Building the Kantorovich potential of four electrons on 7 sites of a triangular lattice

A finite lattice model has four electrons, at most two per site. Along two unit vectors at 60°, the sites are A (1,0), B (2,0), C (0,1), D (1,1), E (2,1), F (3,1), G (2,2):

   A B
  C D E F
       G

The softened Coulomb pair energy 180/(r + 2) is rounded to w = 60, 48, 45, 39, 36 at squared distances r² = 1, 3, 4, 7, 9. A pair on one site has w = 90. The mean occupations are ρ = A 0.8, B 0.3, C 0.3, D 0.7, E 0.3, F 0.7, G 0.9. A plan is a mixture of configurations (lists of occupied sites) with these means, and V is the least mean repulsion of any plan. No quantum state with these occupations has less.

The pair energies are
   A  B  C  D  E  F  G
A 90 60 60 60 48 39 39
B    90 48 60 60 48 45
C       90 60 45 36 39
D          90 60 45 48
E             90 60 60
F                90 60
G                   90

Given any potential u on the sites, call a configuration's repulsion minus its sum of u its net energy. If c is the lowest of the 161 net energies, averaging gives V ≥ c + Σ u_i ρ_i. Start from the Hartree potential Σ_j w_ij ρ_j, rounded: u = A 227, B 224, C 205, D 240, E 235, F 223, G 231. The lowest is ADFG, with c = 291 − 227 − 240 − 223 − 231 = −630, so V ≥ −630 + 912.8 = 282.8.

If every lowest configuration has at most k electrons in a set S, but ρ(S) > k, raising u on S by δ gains δ(ρ(S) − k), until a fuller configuration ties. Each step scans many sets for an S with a large gain. It lists the configurations that are lowest, then one that ties with them soonest and its present net energy.
1. S = BE has ρ = 0.6 but gets none from ADFG. ADEG has 1 there, at 315 − 227 − 240 − 235 − 231 = −618, so δ = 12. Now u = (227, 236, 205, 240, 247, 223, 231), c = −630, V ≥ 290.
2. S = C has ρ = 0.3 but gets none from ADEG, ADFG. BCEG has 1 there, at 297 − 236 − 205 − 247 − 231 = −622, so δ = 8. Now u = (227, 236, 213, 240, 247, 223, 231), c = −630, V ≥ 292.4.
3. S = ABCD has ρ = 2.1 but gets 2 from ADEG, ADFG, BCEG. ABDG has 3 there, at 312 − 227 − 236 − 240 − 231 = −622, so δ = 8. Now u = (235, 244, 221, 248, 247, 223, 231), c = −646, V ≥ 293.2.
4. S = ABCDEF has ρ = 3.1 but gets 3 from ABDG, ADEG, ADFG, BCEG. ADEF has 4 there, at 312 − 235 − 248 − 247 − 223 = −641, so δ = 5. Now u = (240, 249, 226, 253, 252, 228, 231), c = −661, V ≥ 293.7.
5. S = AC has ρ = 1.1 but gets 1 from ABDG, ADEF, ADEG, ADFG, BCEG. ACEF has 2 there, at 288 − 240 − 226 − 252 − 228 = −658, so δ = 3. Now u = (243, 249, 229, 253, 252, 228, 231), c = −664, V ≥ 294.

The lowest configurations can now be mixed into ρ, and such a plan attains the bound:
probability | configuration | repulsion | sum of u
0.6 | ADFG | 60 + 39 + 39 + 45 + 48 + 60 = 291 | 955
0.2 | BCEG | 48 + 60 + 45 + 45 + 39 + 60 = 297 | 961
0.1 | ABDG | 60 + 60 + 39 + 60 + 45 + 48 = 312 | 976
0.1 | ACEF | 60 + 48 + 39 + 45 + 36 + 60 = 288 | 952
Hence V = 0.6·291 + 0.2·297 + 0.1·312 + 0.1·288 = 294, which is 162.12 below the mean field, ½Σ_ij w_ij ρ_i ρ_j = 456.12. Relative to that 162.12, the gap was 6.9% initially, 2.5% after step 1, 0.49% after step 3 and 0.19% after step 4.